Which solvable potential comes closest to the Hellmann pseudopotential in two dimensions?

In the continuum in two dimensions, H = −½∇² + V(r) in atomic units, with V(r) = −1/r + 0.5e^(−0.1r)/r. With n radial nodes, bound the levels (n = 0, |m| = 1), (n = 0, |m| = 2), (n = 1, |m| = 1) and (n = 2, m = 0) by pointwise comparison with solvable potentials. Errors, in brackets, are relative to the binding energy.

Bounds are rounded outwards (lower ones down, upper ones up). Errors and the gap come from the printed numbers.

Let U be V plus the centrifugal term. If U − W ≥ c everywhere, min–max puts each level above c plus W's level, and U − W ≤ c puts it below. Each c is proved in interval arithmetic, for rounded parameters. Only some of the forms tried are listed. On each side the last is the best, leaving aside any that barely improves on a simpler one. Errors are measured from the middle of the node count's interval.

For n = 0, |m| = 1, U = −1/r + 0.5e^(−0.1r)/r + 0.375/r², and a validated node count gives −0.094017 < E < −0.094016.
- The Coulomb form, W = ½[s(s − 1)/r² − b/r], has the level ½[−b²/(2n + 2s)²]. With s = 1.5 and b = 1.07: W = 0.375/r² − 0.535/r and U − W ≥ −0.0325, tightest at r ≈ 4.3. Adding ½[−(1.07/3)²] ≈ −0.06361 gives E ≥ −0.0962 (2.3%).
- From below, the search found no gain from moving s away from 1.5 in the Coulomb form.
- Kratzer, with s = 1.82 and b = 1.51: W = 0.7462/r² − 0.755/r and U − W ≤ 0.00066, tightest at r ≈ 3.2 and ∞. Adding ½[−(1.51/3.64)²] ≈ −0.08604 gives E ≤ −0.0853 (9.3%).
- The trigonometric Rosen–Morse form, W = ½[s(s − 1)α²/sin²(αr) − bα cot(αr)], has the level ½[−b²/(2n + 2s)² + α²(n + s)²] inside a wall at π/α. With α = 0.085, s = 1.52 and b = 1.04: W = 0.00285532/sin²(0.085r) − 0.0442 cot(0.085r) and U − W ≤ −0.043475, tightest at r ≈ 5.6. Adding ½[0.1292² − (1.04/3.04)²] ≈ −0.050172 gives E ≤ −0.09364 (0.40%).
The gap is 2.7%. This is how far the two best curves lie from U:
r | 1.4 | 2.9 | 5.1 | 8.2 | 12
probability inside r | 2% | 15% | 50% | 85% | 98%
Coulomb, below | 0.01084 | 0.00117 | 0.00020 | 0.00265 | 0.00630
trigonometric Rosen–Morse, above | 0.00191 | 0.00004 | 4×10⁻⁶ | 0.00018 | 0.00149

For n = 0, |m| = 2, U = −1/r + 0.5e^(−0.1r)/r + 1.875/r², and a validated node count gives −0.048746 < E < −0.048745.
- Coulomb, with s = 2.5 and b = 1.26: W = 1.875/r² − 0.63/r and U − W ≥ −0.01861, tightest at r ≈ 9.9. Adding ½[−(1.26/5)²] ≈ −0.03175 gives E ≥ −0.0504 (3.4%).
- The Pöschl–Teller form, W = ½[α²s(s − 1)/sinh²(αr) − α²b(b + 1) sech²(αr)], has the level ½[−α²(b − s − 2n)²] if b > s + 2n. With α = 0.093, s = 1.79 and b = 3.4: W = 0.00611527545/sinh²(0.093r) − 0.06469452 sech²(0.093r) and U − W ≥ −0.03857, tightest at r ≈ 5.7 and 14. Adding ½[−(0.093·1.61)²] ≈ −0.01121 gives E ≥ −0.0498 (2.2%).
- Pöschl–Teller, with α = 0.06, s = 2.5 and b = 7.36: W = 0.00675/sinh²(0.06r) − 0.11075328 sech²(0.06r) and U − W ≤ 0.00003, tightest at r ≈ 11 and ∞. Adding ½[−(0.06·4.86)²] ≈ −0.04252 gives E ≤ −0.0424 (13%).
- Kratzer, with s = 3.18 and b = 1.95: W = 3.4662/r² − 0.975/r and U − W ≤ 0.00019, tightest at r ≈ 8.7 and ∞. Adding ½[−(1.95/6.36)²] ≈ −0.04700 gives E ≤ −0.0468 (4.0%).
- Trigonometric Rosen–Morse, with α = 0.048, s = 2.63 and b = 1.26: W = 0.0049385088/sin²(0.048r) − 0.03024 cot(0.048r) and U − W ≤ −0.027775, tightest at r ≈ 15. Adding ½[0.12624² − (1.26/5.26)²] ≈ −0.020722 gives E ≤ −0.04849 (0.52%).

For n = 1, |m| = 1, U = −1/r + 0.5e^(−0.1r)/r + 0.375/r², and a validated node count gives −0.046167 < E < −0.046166.
- Pöschl–Teller, with α = 0.14, s = 0.91 and b = 3.53: W = −0.00080262/sinh²(0.14r) − 0.15671082 sech²(0.14r) and U − W ≥ −0.0487, tightest at r ≈ 1.7 and 14. Adding ½[−(0.14·0.62)²] ≈ −0.00377 gives E ≥ −0.0525 (14%).
- Coulomb, with s = 1.5 and b = 1.26: W = 0.375/r² − 0.63/r and U − W ≥ −0.01861, tightest at r ≈ 9.9. Adding ½[−(1.26/5)²] ≈ −0.03175 gives E ≥ −0.0504 (9.2%).
- Pöschl–Teller, with α = 0.043, s = 1.5 and b = 9.21: W = 0.000693375/sinh²(0.043r) − 0.08693452545 sech²(0.043r) and U − W ≤ 0.00001, tightest at r ≈ 16 and ∞. Adding ½[−(0.043·5.71)²] ≈ −0.03014 gives E ≤ −0.0301 (35%).
- Kratzer, with s = 2.29 and b = 1.82: W = 1.47705/r² − 0.91/r and U − W ≤ 0.00023, tightest at r ≈ 6.5 and ∞. Adding ½[−(1.82/6.58)²] ≈ −0.03825 gives E ≤ −0.0380 (18%).
- Trigonometric Rosen–Morse, with α = 0.058, s = 1.54 and b = 1.09: W = 0.0013987512/sin²(0.058r) − 0.03161 cot(0.058r) and U − W ≤ −0.03323, tightest at r ≈ 16. Adding ½[0.14732² − (1.09/5.08)²] ≈ −0.012168 gives E ≤ −0.04539 (1.7%).

For n = 2, m = 0, U = −1/r + 0.5e^(−0.1r)/r − 0.125/r², and a validated node count gives −0.04516 < E < −0.04515.
- Coulomb, with s = 0.5 and b = 1.26: W = −0.125/r² − 0.63/r and U − W ≥ −0.01861, tightest at r ≈ 9.9. Adding ½[−(1.26/5)²] ≈ −0.03175 gives E ≥ −0.0504 (12%).
- Pöschl–Teller, with α = 0.032, s = 0.5 and b = 11.1: W = −0.000128/sinh²(0.032r) − 0.06876672 sech²(0.032r) and U − W ≤ 0.00047, tightest at r ≈ 22 and ∞. Adding ½[−(0.032·6.6)²] ≈ −0.02230 gives E ≤ −0.0218 (52%).
- Kratzer, with s = 1.97 and b = 1.81: W = 0.95545/r² − 0.905/r and U − W ≤ 0, tightest at r ≈ 6.4 and ∞. Adding ½[−(1.81/7.94)²] ≈ −0.02598 gives E ≤ −0.0259 (43%).
- Trigonometric Rosen–Morse, with α = 0.044, s = 1 and b = 1.2: W = −0.0264 cot(0.044r) and U − W ≤ −0.0249, tightest at r ≈ 2.9 and 22. Adding ½[0.132² − (1.2/6)²] ≈ −0.01129 gives E ≤ −0.0361 (20%).

By these comparisons, the step from (n = 0, |m| = 2) up to (n = 1, |m| = 1) is between −0.0020 and 0.0045, which leaves their order open.